A Delsarte–Yudin test of orthogonal simplices with 6, 6 and 6 vertices as a ground state of 1/r on S¹⁴

N = 18 classical particles lie on the unit sphere in ℝ¹⁵, and r is the chord between two. The energy E sums 1/r over all 153 pairs, and E₀ is its minimum. The candidate is the vertices of regular simplices of 6, 6 and 6 points, centred at 0 in mutually orthogonal subspaces.

Bounds are rounded outwards (lower ones down, upper ones up). Unlike other decimals, differences from a bound (also as percentages) use its printed value.

The simplices contain 45 pairs with inner product −1/5, and the other 108 pairs are orthogonal.

With t = x·y = 1 − r²/2, a pair has f(t) = 1/(2 − 2t)^(1/2). The zonal polynomials of S¹⁴ are P₁ = t, P₂ = (15t² − 1)/14, P₃ = (17t³ − 3t)/14, … Decimals are calculated from unrounded values, and then rounded.
t | partners n | f | P₂ | P₃
−1/5 | 5 | 0.6454972 | −1/35 | 29/875
0 | 12 | 0.7071068 | −1/14 | 0
So E/N = ½ Σ n f = 5.856384. The candidate's structure factors S_k = 1 + Σ n P_k are S₁ = 0, S₂ = 0, S₃ = 204/175, so it's a 2-design. Any configuration's S_k are sums of squares, and for h = Σ c_k P_k,
2E/N = 18c₀ − h(1) + Σ n (f − h) + Σ_(k≥1) c_k S_k.
A bound needs h ≤ f and c₁, c₂, … ≥ 0.

Interpolating f at its own −1/5, −1/5, 0, 0 gives Newton coefficients 0.6454972, 0.2689572, 0.195453, 0.160375, and h = 0.7244136 + 0.3818549 P₁ + 0.2422962 P₂ + 0.1320735 P₃. It proves E₀/N ≥ 5.77940, and misses the candidate by (c₃S₃)/2 ≈ 0.0770.

In an ideal 2-design, the 17 partners would have Σt = −1, Σt² = 1/5. Radau quadrature puts them at −1 and the root of 20t + 1, with weights 0.16, 16.84. The divided differences of f at −1, −1/20, −1/20 are
order 0: 0.5, 0.6900656, 0.6900656
order 1: 0.200069, 0.3286026
order 2: 0.1352986
Newton's products expand as
t + 1 = 1 + P₁
(t + 1)(t + 1/20) = 7/60 + (21/20) P₁ + (14/15) P₂
So h = 0.7158538 + 0.3421325 P₁ + 0.1262787 P₂. The slack f − h = (t + 1)(t + 1/20)² f⁽³⁾(ξ)/6 is nonnegative, like every derivative of f. Hence E₀/N ≥ (18c₀ − h(1))/2 ≈ (18 × 0.7158538 − 1.184265)/2, and
5.85055 ≤ E₀/N ≤ 5.85639.

These bounds differ by 0.00584, which is 1.8% of the 0.330 saved over random positions. Of the slack, 71.9% comes from t = −1/5 and 28.1% from t = 0. The best of 100 numerical descents has the candidate's energy, to 0.01% of the gap, so its optimality is left open here.

Lower degrees give 5.841 (degree 1, contacts at −0.059).